Casimir bounds for Mn₆Ni₆ as a 12-site fragment of the face-centred cubic lattice

Sites 1, 5, 7, 10, 11, 12 are Mn²⁺ (s = 5/2); sites 2, 3, 4, 6, 8, 9 are Ni²⁺ (s = 1). H = Σ J Sᵢ·Sⱼ over 18 bonds (model values, cm⁻¹):
J = 10 on 2–3, 3–4, 3–6, 4–8, 4–9, 6–9
J = 4 on 5–10, 10–11, 10–12, 11–12
J = 2 on 1–2, 3–5, 4–5, 5–6, 5–9, 6–10, 7–8, 9–10
Bound E₀, the lowest of its 3.4×10⁷ energies, by splitting H into solvable pieces.

Bounds, including those in the coupled state's steps, are rounded outwards (lower ones down, upper ones up). Gaps, the slack and its shares come from the printed numbers.

If H is a sum of pieces, E₀ is at least the sum of their lowest eigenvalues. S(A) sums the spins on the sites A, so S(A)² = Σ s(s+1) + 2Σ Sᵢ·Sⱼ. Two such spins of sizes a and b, coupled to c (written a ⊗ b → c), have S(A)·S(B) = [c(c+1) − a(a+1) − b(b+1)]/2. Images are under the 4 symmetries generated by (11 12) and (1 7)(2 8)(3 4)(6 9).

Minimizing each bond, E₀ ≥ −8×2×1×(5/2 + 1) − 6×10×1×(1 + 1) − 4×4×(5/2)×(5/2 + 1) = −316. That would need S₁₀·S(5,6,9,11,12) = −3×8.75 − 2×3.5 = −33.25, below its minimum −26.25.

A star is a site with some of its neighbours. A linear program shares the couplings among stars:
  2 S₃·S(2,4,5,6) ≥ −2×1×(11/2 + 1) = −13; likewise S₄·S(3,5,8,9)
  2 S₆·S(3,5,9,10) ≥ −2×1×(7 + 1) = −16; likewise S₉·S(4,5,6,10)
  3 S₃·S(2,4,6) ≥ −3×1×(3 + 1) = −12; likewise S₄·S(3,8,9)
  4 S₁₀·S(5,11,12) ≥ −4×(5/2)×(15/2 + 1) = −85
  2 S₂·S(1,3) ≥ −2×1×(7/2 + 1) = −9; likewise S₈·S(4,7)
  3 S₃·S(2,6) ≥ −3×1×(2 + 1) = −9; likewise S₄·S(8,9)
  6 S₆·S₉ ≥ −6×1×(1 + 1) = −12
  4 S₁₁·S₁₂ ≥ −4×(5/2)×(5/2 + 1) = −35
Pairs in several pieces get their full J: 2×3 + 2×2 = 10 on 2–3, 3–4, 3–6; 6 + 2×2 = 10 on 6–9 (and pairs equivalent by symmetry). So E₀ ≥ −2×13 − 2×16 − 2×12 − 85 − 2×9 − 2×9 − 12 − 35 = −250. No weights do better: ⟨Sᵢ·Sⱼ⟩ = −2.5 on 1–2, 3–5, 4–5, 5–6, 5–9, 6–10, 7–8, 9–10; −2 on 2–3, 4–8, 6–9; −1 on 3–4, 3–6, 4–9; −8.75 on 5–10, 11–12; −6.25 on 10–11, 10–12 obeys all such inequalities at this energy. But it makes S(5,6,9,10)² = 21.5 + 2×(−4×2.5 − 8.75 − 2) = −20, below its minimum 0.

Adding triangles and tetrahedra:
  5 S₃·S(2,4,6) ≥ −5×1×(3 + 1) = −20; likewise S₄·S(3,8,9)
  2 S₅·S(3,4,10) ≥ −2×(5/2)×(9/2 + 1) = −27.5
  S(5,6,9,10)² ≥ 0
  2 S₂·S(1,3) ≥ −2×1×(7/2 + 1) = −9; likewise S₈·S(4,7)
  3 S₃·S(2,6) ≥ −3×1×(2 + 1) = −9; likewise S₄·S(8,9)
  2 S₆·S(3,9) ≥ −2×1×(2 + 1) = −6; likewise S₉·S(4,6)
  2 S(10,11,12)² ≥ 2×(1/2)×(3/2) = 1.5
  4 S₆·S₉ ≥ −4×1×(1 + 1) = −8
Pairs in several pieces get their full J: 5 + 3 + 2 = 10 on 2–3, 3–6; 2×5 = 10 on 3–4; 2×2 = 4 on 5–10; 4 + 3×2 = 10 on 6–9 (and pairs equivalent by symmetry). Subtract the squares' s(s+1) terms, 2×2 + 8×8.75 = 74. So E₀ ≥ −2×20 − 27.5 − 2×9 − 2×9 − 2×6 + 1.5 − 8 − 74 = −196. Bicliques such as S(3,9)·S(4,5,6) gain nothing.

S(A)², S(B)² and S(A)·S(B) commute, so mixed pieces are solvable too, bonded or not:
  2 S₃·S(2,4,5,6) + (9/40) S(2,4,5,6)² is least at 1 ⊗ 7/2 → 5/2: 2×(−9/2) + (9/40)×(63/4) = −873/160 [2 images]
  3 S₃·S(2,4,6) − (9/40) S(2,4,6)² is least at 1 ⊗ 3 → 2: 3×(−4) − (9/40)×12 = −147/10 [2 images]
  (31/20) S₅·S(6,9,10) + S(6,9,10)² is least at 5/2 ⊗ 5/2 → 0: (31/20)×(−35/4) + (35/4) = −77/16
  2 S₂·S(1,3) ≥ −2×1×(7/2 + 1) = −9; likewise S₈·S(4,7)
  S₃·S(2,6) ≥ −1×(2 + 1) = −3; likewise S₄·S(8,9)
  −(9/20) S₅·S(2,3) + S(2,3)² is least at 5/2 ⊗ 0 → 5/2: −(9/20)×0 + 0 = 0 [2 images]
  4 S₆·S(3,9) ≥ −4×1×(2 + 1) = −12; likewise S₉·S(4,6)
  2 S(10,11,12)² ≥ 2×(1/2)×(3/2) = 3/2
  (49/20) S₅·S₁₀ ≥ −(49/20)×(5/2)×(5/2 + 1) = −343/16
Pairs in several pieces get their full J: 3 + 3×2 + 1 = 10 on 2–3; 9/20 − 9/20 = 0 on 2–4, 2–5, 2–6, 3–9; 2×3 + 2×2 = 10 on 3–4; 2 + 9/20 − 9/20 = 2 on 3–5; 4 + 3 + 2 + 1 = 10 on 3–6; 31/20 + 9/20 = 2 on 5–6; 49/20 + 31/20 = 4 on 5–10; 2×4 + 2 = 10 on 6–9 (and pairs equivalent by symmetry). Subtract the squares' s(s+1) terms, 6×2 + (149/20)×(35/4) = 1235/16. So E₀ ≥ −2×873/160 − 2×147/10 − 77/16 − 2×9 − 2×3 − 2×12 + 3/2 − 343/16 − 1235/16 = −761/4.

Any state's mean energy bounds E₀ from above. A collinear state with 2, 4, 6, 7, 10 down frustrates 3–5, 5–9, 6–10, 11–12 and gives −3×25 − 6×10 − 5×5 + 3×5 + 25 = −120. In a coupled state Sᵢ acts as gᵢS(A) (projection theorem), with g = 1 at first. Joining A to B adds the energy K times the product S(A)·S(B), where K = Σ J gᵢgⱼ over the bonds between them:
  Align S(2,4,6) to 3: g = 1/3.
  S₁₁ with S₁₂, 5/2 ⊗ 5/2 → 2: product (6 − 8.75 − 8.75)/2 = −5.75, K = 4, energy −23; g scales by 1/2 and 1/2.
  S(2,4,6) with S₉, 3 ⊗ 1 → 2: product (6 − 12 − 2)/2 = −4, K = 2×10×(1/3) = 20/3, energy −80/3; g scales by (12 − 4)/6 = 4/3 and −1/3.
  S₅ with S(11,12), 5/2 ⊗ 2 → 9/2: product (24.75 − 8.75 − 6)/2 = 5, K = 0, energy 0; g scales by (8.75 + 5)/24.75 = 5/9 and 4/9.
  S(2,4,6,9) with S₃, 2 ⊗ 1 → 1: product (2 − 6 − 2)/2 = −3, K = 3×10×(4/9) = 40/3, energy −40; g scales by (6 − 3)/2 = 3/2 and −1/2.
  S(5,11,12) with S₁₀, 9/2 ⊗ 5/2 → 2: product (6 − 24.75 − 8.75)/2 = −13.75, K = 4×(5/9) + 2×4×(2/9) = 4, energy −55; g scales by (24.75 − 13.75)/6 = 11/6 and −5/6.
  S₁ with S(5,10,11,12), 5/2 ⊗ 2 → 9/2: product (24.75 − 8.75 − 6)/2 = 5, K = 0, energy 0; g scales by (8.75 + 5)/24.75 = 5/9 and 4/9.
  S(2,3,4,6,9) with S₇, 1 ⊗ 5/2 → 7/2: product (15.75 − 2 − 8.75)/2 = 2.5, K = 0, energy 0; g scales by (2 + 2.5)/15.75 = 2/7 and 5/7.
  S(2,3,4,6,7,9) with S₈, 7/2 ⊗ 1 → 5/2: product (8.75 − 15.75 − 2)/2 = −4.5, K = 10×(4/21) + 2×(5/7) = 10/3, energy −15; g scales by (15.75 − 4.5)/8.75 = 9/7 and −2/7.
  S(1,5,10,11,12) with S(2,3,4,6,7,8,9), 9/2 ⊗ 5/2 → 2: product (6 − 24.75 − 8.75)/2 = −13.75, K = 2×(12/49)×(5/9) + 2×2×(−9/49)×(110/243) + 2×2×(12/49)×(110/243) + 2×(−10/27)×(12/49) + 2×(−10/27)×(−9/49) = 1340/3969, energy < −4.64.
So E₀ ≤ −23 − 80/3 − 40 − 55 − 15 − 4.64 < −164.30, with S = 2.

method | certified E₀ | relative gap to −170.13
18 bonds | ≥ −316.00 | 86%
+ 100 stars | ≥ −250.00 | 47%
+ 9 triangles and tetrahedra | ≥ −196.00 | 15%
+ 14 bicliques | ≥ −196.00 | 15%
15 pieces as above | ≥ −190.25 | 12%
best mixed pieces found on pairs, ≤ 6 connected sites, stars or bicliques (0.4 s) | ≥ −188.61 | 11%
SDP, ⟨O†O⟩ ≥ 0 for O linear in the spins (32 moments, <0.1 s) | ≥ −225.55 | 33%
SDP, O quadratic (891 moments, 1 s) | ≥ −171.28 | 0.68%
collinear | ≤ −120.00 | 29%
coupled | ≤ −164.30 | 3.4%
matrix-product state (80 multiplets kept, S = 1, 5 s) | ≤ −170.13 | 0

Uncertified ⟨Sᵢ·Sⱼ⟩, averaged over images, in the matrix-product state (coupled state in brackets): −2.87 (−2.54) on 1–2, −1.35 (−1.10) on 2–3, −1.10 (−1.33) on 3–4, −0.40 (−0.19) on 3–5, −1.29 (−1.33) on 3–6, 0.08 (−0.19) on 5–6, −7.61 (−7.64) on 5–10, −1.52 (−1.33) on 6–9, −0.11 (0.16) on 6–10, −3.06 (−3.06) on 10–11, −5.75 (−5.75) on 11–12. The last split's slack, −170.13 + 190.25 = 20.12, divides among its pieces by how far their means in that state (from unrounded correlations) exceed their minima:
piece | mean | minimum | share with images
2 S(10,11,12)² | 5.0 | 1.5 | 17%
2 S₃·S(2,4,5,6) + 0.225 S(2,4,5,6)² | −3.76 | −873/160 | 17%
2.45 S₅·S₁₀ | −18.6 | −21.4375 | 14%
−0.45 S₅·S(2,3) + S(2,3)² | 1.3 | 0 | 13%
1.55 S₅·S(6,9,10) + S(6,9,10)² | −2.3 | −4.8125 | 12%
3 S₃·S(2,4,6) − 0.225 S(2,4,6)² | −13.73 | −14.7 | 10%
4 S₆·S(3,9) | −11.24 | −12 | 8%
2 S₂·S(1,3) | −8.43 | −9 | 6%
S₃·S(2,6) | −2.64 | −3 | 4%
Rounding makes the shares total 101%.